A Delsarte–Yudin test of the axes through a Reed–Solomon code of length 9 and dimension 3 over GF(11) as a ground state of 1/(r² + 1) on ℝP⁸⁹

N = 1331 undirected axes in ℝ⁹⁰ act as classical particles. Two at an angle θ have the distance r = sin θ. The energy E sums 1/(r² + 1) over all 885115 pairs, and E₀ is its minimum. The candidate is the axes through the values of all polynomials of degree below 3 over GF(11) at 9 fixed points, with each symbol replaced by a vertex of a regular simplex in ℝ¹⁰ centred at 0 and the whole vector normalized.

Bounds are rounded outwards (lower ones down, upper ones up). Unlike other decimals, differences from a bound (also as percentages) use its printed value.

Words that differ in w places have the inner product 1 − (11/90)w. Any 3 symbols determine a word, so inclusion–exclusion counts its partners as 360 at w = 7, 360 at w = 8, 610 at w = 9. For axes these inner products are squared.

With t = cos²θ, a pair has f(t) = 1/(2 − t). The zonal polynomials of ℝP⁸⁹ are P₁ = (90t − 1)/89, P₂ = (8648t² − 552t + 3)/8099, P₃ = (294784t³ − 45120t² + 1410t − 5)/251069, P₄ = (913920t⁴ − 250880t³ + 18816t² − 384t + 1)/681473, P₅ = (104948480t⁵ − 44553600t⁴ + 5997600t³ − 294000t² + 4410t − 9)/66102881, … Decimals are calculated from unrounded values, and then rounded.
t | partners n | f | P₁ | P₂ | P₃ | P₄ | P₅
1/2025 | 360 | 2025/4049 | −43/4005 | 0.00033702 | −1.7185×10⁻⁵ | 1.1958×10⁻⁶ | −1.0428×10⁻⁷
1/100 | 610 | 100/199 | −1/890 | −0.00020437 | 1.9448×10⁻⁵ | −1.7611×10⁻⁶ | 1.7038×10⁻⁷
169/8100 | 360 | 8100/16031 | 79/8010 | −0.00058679 | 2.9691×10⁻⁵ | −1.3594×10⁻⁶ | 2.2296×10⁻⁸
So E/N = ½ Σ n f = 334.237346. The candidate's structure factors S_k = 1 + Σ n P_k are S₁ = 0, S₂ = 0.78542, S₃ = 1.0164, S₄ = 0.99887, S₅ = 1.0001, so it's a 1-design. Any configuration's S_k are sums of squares, and for h = Σ c_k P_k,
2E/N = 1331c₀ − h(1) + Σ n (f − h) + Σ_(k≥1) c_k S_k.
A bound needs h ≤ f and c₁, c₂, … ≥ 0.

Interpolating f at its own 1/2025, 1/2025, 1/100, 1/100, 169/8100, 169/8100 gives Newton coefficients 2025/4049, 0.250123503, 0.125690202, 0.0631609057, 0.0319133763, 0.0161249048, and h = 0.502824318 + 0.255436023 P₁ + 0.126698173 P₂ + 0.0613508975 P₃ + 0.0283976892 P₄ + 0.0101564373 P₅. It proves E₀/N ≥ 334.1371, and misses the candidate by (c₂S₂ + c₃S₃ + c₄S₄ + c₅S₅)/2 ≈ 0.100.

With S₁ = 0 the 1330 partners have the mean t = 1241/119700, so Jensen's inequality suggests a tangent nearby. At t = 1/96, f = 96/191 and f′ = 9216/36481, so the tangent is h = 91712/182405 + (45568/182405) P₁. The slack f − h = (9216/36481)(t − 1/96)²/(2 − t) is nonnegative on [0, 1). Hence E₀/N ≥ (1331c₀ − h(1))/2 = (1331 × 91712/182405 − 27456/36481)/2, and
334.23259 ≤ E₀/N ≤ 334.23735.

These bounds differ by 0.00476, which is 3.4% of the 0.141 saved over random positions. Of the slack, 47.1% comes from t = 1/2025, 0.1% from t = 1/100 and 52.8% from t = 169/8100.